Weighted cluster bounds for the pair-hopping model on the dimerized chain at n = 1/2

Spin-½ electrons move on an infinite one-dimensional lattice with sites A and B in each cell. Each cell's bonds, with the far end's cell offset in brackets, are of two types:
  α (strong): A–B, with t = 1, W = −2
  β (weak): B–A(1), with t = 0.7, W = −0.98
Each site has two bonds.

  H = Σ_bonds [−t T_ij − W P_ij] + Σ_sites U d_i,

with T_ij = Σ_σ (c†_iσ c_jσ + h.c.), n_i = n_i↑ + n_i↓, d_i = n_i↑ n_i↓ and P_ij = c†_i↑ c†_i↓ c_j↓ c_j↑ + h.c. Here U = −2. There are n = 1/2 electrons per site, or 1 per cell, and e is the ground-state energy per site. How well do clusters of 2 to 8 sites bound e from below?

Bounds are rounded outwards (lower ones down, upper ones up), and a tiny safety margin can shift even round values. Unless stated otherwise, gaps and percentages come from the printed numbers.

Single bonds. Sharing each site's terms equally among its bonds writes H − μ Σ n_i, with μ = −2, as a sum of two-site operators h.
  α, 1 per cell: h = −T_12 + 2 P_12 − (d_1 + d_2) + (n_1 + n_2). Its covalent and even ionic singlets form [[2, −2], [−2, 3]]. With N = 0 to 4 electrons the lowest levels are 0, 0, −1, 1 and 2.
  β, 1 per cell: h = −0.7 T_12 + 0.98 P_12 − (d_1 + d_2) + (n_1 + n_2). Its covalent and even ionic singlets form [[2, −1.4], [−1.4, 1.98]]. The levels are 0, 0.3, 0.02, 1.3 and 2.
A cell has ⟨Σ n_i⟩ = 1, so e ≥ [−1 + 0 − 2]/2 = −1.5000.

Upper bounds come from trial states. Uncorrelated sites, filled at random so as to minimize just the on-site terms, have energy −0.5. A BCS state (on-site pair amplitudes up to 0.43) gives e ≤ −1.0587. Matrix-product states of bond dimension 16, 40 and 100 give e ≤ −1.1869, −1.1872 and −1.1873. A gap is the distance from a lower bound to −1.1873, relative to the energy −0.5 + 1.1873 = 0.6873 gained over the uncorrelated sites.

Anderson's clusters. Averaging a ground state over the lattice's symmetries keeps its energy and gives equivalent terms equal means. All sites are equivalent. So if a cluster operator h has the same total coefficient, for each type of term, as one cell of H − μ Σ n_i, then 2e − μ = ⟨h⟩, which is at least the lowest level λ of h over all sectors of particle number and Sᶻ. Each bound has its own best μ, and a cluster's means refer to a mixture of the lowest states of h with the right density. The table gives the lower bound on e when each total is shared equally, and when the shares are optimized. Sites are named by position, so B1 is site B of cell 1.
row | sites | bonds | largest sector | equal weights | optimized | gap | seconds
(a) | A0 B0 A1 | 1α 1β | 9 | −1.3596 | −1.2451 | 8.4% | <0.1
(b) | A0 B0 A1 B1 | 2α 1β | 36 | −1.3145 | −1.2451 | 8.4% | 0.1
(c) | A0 B0 A1 B1 A2 | 2α 2β | 100 | −1.2804 | −1.2128 | 3.7% | 0.3
(d) | A0 B0 A1 B1 A2 B2 | 3α 2β | 400 | −1.2249 | −1.2017 | 2.1% | 0.5
(e) | A0 B0 A1 B1 A2 B2 A3 | 3α 3β | 1225 | −1.2542 | −1.2006 | 1.9% | 2
(f) | A0 B0 A1 B1 A2 B2 A3 B3 | 4α 3β | 4900 | −1.2261 | −1.2005 | 1.9% | 12
With equal weights (e) and (f) each lose to some smaller cluster. Optimized, (c) with 5 sites beats every equal-weight row.

Number the sites as listed, from 1. Row (a) has bonds α 12, β 23. Its optimized weights, at μ = −2.49, round to
  h = −T_12 − 0.7 T_23 + 2 P_12 + 0.98 P_23 − 1.33 d_1 − 1.14 d_2 − 1.53 d_3 + 1.66 n_1 + 2.06 n_2 + 1.26 n_3.
With 0, 1, 2, … electrons the lowest levels are about 0.000, 0.52, −0.00007, 1.25, 1.11, 4.14, 5.96. The proved minimum gives e ≥ [−0.0001 − 2.49]/2 ≥ −1.2451.

Row (c) has bonds α 12 34, β 23 45. Its optimized weights, at μ = −2.12, round to
  h = −0.36 T_12 − 0.64 T_34 − 0.52 T_23 − 0.18 T_45 + 0.76 P_12 + 1.24 P_34 + 0.63 P_23 + 0.35 P_45 + 0.54 d_1 − 1.93 d_2 − 1.83 d_3 − 0.98 d_4 + 0.2 d_5 + 1.49 n_2 + 1.65 n_3 + 1.12 n_4 − 0.02 n_5.
The levels are about 0.00, −0.10, −0.306, −0.306, −0.304, −0.08, 0.08, 1.01, 1.65, 3.66, 4.48. The proved minimum gives e ≥ [−0.3061 − 2.12]/2 ≥ −1.2131. A separate certificate, not shown, has less rounded coefficients, and its own minimum over all particle numbers gives −1.2128.

Row (d) has bonds α 12 34 56, β 23 45. In its certificate, at μ = −2.17, h is the sum over rows of the coefficient times the average of the operators.
operators | equal share | mean at equal shares (uncertified) | optimized coefficient, rounded
T_ij on α bonds, total −1:
  T_12, T_56 | 2/3 | 0.03 | −0.47
  T_34 | 1/3 | 0.03 | −0.53
d_i, total −4:
  d_1, d_6 | 1/3 | 0.15 | 0.66
  d_2, d_5 | 1/3 | 0.31 | −2.47
  d_3, d_4 | 1/3 | 0.28 | −2.19
P_ij on α bonds, total 2:
  P_12, P_56 | 2/3 | −0.42 | 0.94
  P_34 | 1/3 | −0.50 | 1.06
n_i, total 4.34:
  n_1, n_6 | 1/3 | 0.30 | 0.04
  n_2, n_5 | 1/3 | 0.62 | 1.97
  n_3, n_4 | 1/3 | 0.57 | 2.33
The terms that leave no choice add −0.7(T_23 + T_45)/2 + 0.98(P_23 + P_45)/2.
The levels are about 0.00, −0.04, −0.232, −0.232, −0.234, −0.10, 0.01, 0.61, 0.97, 1.76, 2.19, 3.94, 4.68. The proved minimum gives e ≥ [−0.2345 − 2.17]/2 ≥ −1.2023. A separate certificate with less rounded coefficients gives −1.2017. Equal weights let ⟨n_2⟩ exceed ⟨n_1⟩ by 0.32, and the optimum brings both to about 0.50.

Reweighting (d) gains 0.0232, or 62% of its gap at equal weights. By the unrounded bounds of separate runs, reweighting only n_i gives 84% of that gain, only d_i gives 82%, only P_ij gives 3% and only T_ij gives under 1%. Reweighting all but n_i gives 93%, all but d_i gives 96%, all but P_ij gives 91% and all but T_ij gives over 99%.

The gap 0.0144 of (d) splits among the terms of H by the difference of their uncertified means:
term | coefficient per site | mean in the bound | in the best trial state | part of the gap
T_ij on α bonds | −0.5 | 0.0097 | 0.0111 | −0.0007
T_ij on β bonds | −0.35 | 0.0225 | 0.0304 | −0.0028
d_i | −2 | 0.2488 | 0.2485 | 0.0006
P_ij on α bonds | 1 | −0.4798 | −0.4765 | 0.0033
P_ij on β bonds | 0.49 | −0.4320 | −0.4035 | 0.0140

Result: −1.2005 ≤ e ≤ −1.1873, a gap of 1.9%. The lower bound comes from row (f), by a separate certificate that is not shown. The best mean-field energy found, −1.0587, is too high by 0.1286 to 0.1418.